Heat-bath dynamics of the 4-state Potts chain

Each site of an infinite chain has one of the colours a, b, c, d. A configuration's weight has a factor 6 for each pair of equal neighbours and 4 for each a. At rate 1 each site is redrawn given all the others. Bound the generator's gap Δ in equilibrium.

All bounds are rounded outwards (lower ones down, upper ones up). The percentage width comes from the printed bounds.

Minus the generator is H = Σhᵢ, with projectors hᵢ = 1 − (conditional average over site i). In each context, with a dot for that site, the odds of a:b:c:d are
144:1:1:1 in a·a
24:6:1:1 in a·b b·a
24:1:6:1 in a·c c·a
24:1:1:6 in a·d d·a
4:36:1:1 in b·b
4:6:6:1 in b·c c·b
4:6:1:6 in b·d d·b
4:1:36:1 in c·c
4:1:6:6 in c·d d·c
4:1:1:36 in d·d

Path coupling gives Δ ≥ κ if a one-site difference between two copies always heals faster, by κ, than it spreads. The difference heals at rate 1, and spreads at the total variation by which it shifts a neighbour's law. When the site beyond is a, b, c, d, that is:
difference | either side | worst total
a/b | 45/196, 75/112, 35/68, 35/68 | 75/56
a/c | 45/196, 35/68, 75/112, 35/68 | 75/56
a/d | 45/196, 35/68, 35/68, 75/112 | 75/56
b/c | 5/32, 60/119, 60/119, 5/17 | 120/119
b/d | 5/32, 60/119, 5/17, 60/119 | 120/119
c/d | 5/32, 5/17, 60/119, 60/119 | 120/119
So κ = 1 − 75/56 = −19/56, which fails.

H² is H plus anticommutators, and only nearby ones can be negative. They obey {hᵢ,hⱼ} ≥ −c(hᵢ + hⱼ), with c the largest canonical correlation below 1 between the two sites, given the rest. The leading cases, one for each nonzero value:
context | joint weights | c²
a··a | [[3456,24,24,24], [24,6,1,1], [24,1,6,1], [24,1,1,6]] | (1024x − 25)²(38416x − 2025) = 0, x = 2025/38416
a··b | [[576,144,24,24], [4,36,1,1], [4,6,6,1], [4,6,1,6]] | 0.140
b··b | [[96,24,4,4], [24,216,6,6], [4,6,6,1], [4,6,1,6]] | (289x − 25)(196x − 25)(4624x − 2025) = 0, x = 2025/4624
b··c | [[96,4,24,4], [24,36,36,6], [4,1,36,1], [4,1,6,6]] | 0.316
So c ≤ 45/68: H² ≥ (1 − 2c)H has coefficient −11/34 and fails.

The transfer matrix on a, b, c, d is [[24,1,1,1], [4,6,1,1], [4,1,6,1], [4,1,1,6]]. From (x − 5)²(x² − 32x + 180) = 0 its top eigenvalue is 16 + 2√19, with left vector (1, 0.05982, 0.05982, 0.05982) and right (1, 0.2393, 0.2393, 0.2393). Unrounded, these give P(aa) = 0.931, P(ab) = 0.00928, P(ac) = 0.00928, P(ad) = 0.00928, P(ba) = 0.00928, P(bb) = 0.00333, P(bc) = 0.000555, P(bd) = 0.000555, P(ca) = 0.00928, P(cb) = 0.000555, P(cc) = 0.00333, P(cd) = 0.000555, P(da) = 0.00928, P(db) = 0.000555, P(dc) = 0.000555, P(dd) = 0.00333.

Upper bounds. A test function Σₓe^(ikx)uₓ gives Δ ≤ f/S, its Dirichlet form over its variance, per site. Below, [w] is 1 where the string w occurs and 0 elsewhere. For u = [aa] at k = 0, f sums probability × rate × |change|² over one direction of each move that contributes: a(b→a)a 0.0062774 × 48/49 × 4; a(b→a)b 0.0022530 × 3/4 × 1; a(b→a)c 0.00037549 × 3/4 × 1; a(b→a)d 0.00037549 × 3/4 × 1; a(c→a)a 0.0062774 × 48/49 × 4; a(c→a)b 0.00037549 × 3/4 × 1; a(c→a)c 0.0022530 × 3/4 × 1; a(c→a)d 0.00037549 × 3/4 × 1; a(d→a)a 0.0062774 × 48/49 × 4; a(d→a)b 0.00037549 × 3/4 × 1; a(d→a)c 0.00037549 × 3/4 × 1; a(d→a)d 0.0022530 × 3/4 × 1; b(b→a)a 0.0022530 × 3/4 × 1; b(c→a)a 0.00037549 × 3/4 × 1; b(d→a)a 0.00037549 × 3/4 × 1; c(b→a)a 0.00037549 × 3/4 × 1; c(c→a)a 0.0022530 × 3/4 × 1; c(d→a)a 0.00037549 × 3/4 × 1; d(b→a)a 0.00037549 × 3/4 × 1; d(c→a)a 0.00037549 × 3/4 × 1; d(d→a)a 0.0022530 × 3/4 × 1. S is the Fourier sum of the covariances at all distances, and both come from unrounded values. The best few distinct bounds from each length of string, with k the best multiple of π/2 or π/3 for each u:
u | mean | covariance at distance 0, 1, … | k | S | f | Δ ≤
[a] | 0.959 | 0.0395, 0.0116, 0.00343 | 0 | 0.0724 | 0.0326 | 0.451
[b] | 0.0137 | 0.0135, 0.00314, 0.000755 | 0 | 0.02184 | 0.01190 | 0.545
[a] − [b] | 0.945 | 0.0793, 0.0225, 0.00647 | 0 | 0.1426 | 0.06627 | 0.465
[b] − [c] | 0 | 0.0274, 0.00555, 0.00112 | 0 | 0.04136 | 0.02483 | 0.601
[aa] | 0.931 | 0.0642, 0.0372, 0.0110 | 0 | 0.1698 | 0.08731 | 0.515
[bb] | 0.00333 | 0.00332, 0.000797, 0.000185 | 0 | 0.00540 | 0.00447 | 0.828
Optimizing u on 2, 3, 4 sites (12, 48, 192 parameters, 0.2 s) gives Δ ≤ 0.446, 0.434, 0.430 at k = 0.

Lower bounds. Let εₘ be the least nonzero level of m consecutive terms with the worst fixed boundary. Terms more than 1 apart commute, so their products are ≥ 0, and ‖h‖ ≤ 1. Squaring the block and adding its translates, as Knabe did, then gives Δ ≥ (mεₘ − 1)/(m − 1), which no length below makes positive. Gosset and Mozgunov's weights j(m + 1 − j) on the terms give (25/21)(ε₄ − 1/5) at m = 4. A semidefinite program also finds a γ for which H² − γH splits into positive m-term pieces and positive distant products, so Δ ≥ γ.
m | largest matrix | εₘ ≥ | that boundary | Gosset–Mozgunov | unknowns in the program | γ | seconds
2 | 16 | 23/68 | b…b | none | 96 | 0.00748 | 0.1
3 | 64 | 0.2296 | b…b | none | 1920 | 0.206 | 4
4 | 256 | 0.2239 | b…b | 0.0284 | – | not run | 0.5

So 0.206 ≤ Δ ≤ 0.430, a width of 52% of the upper bound.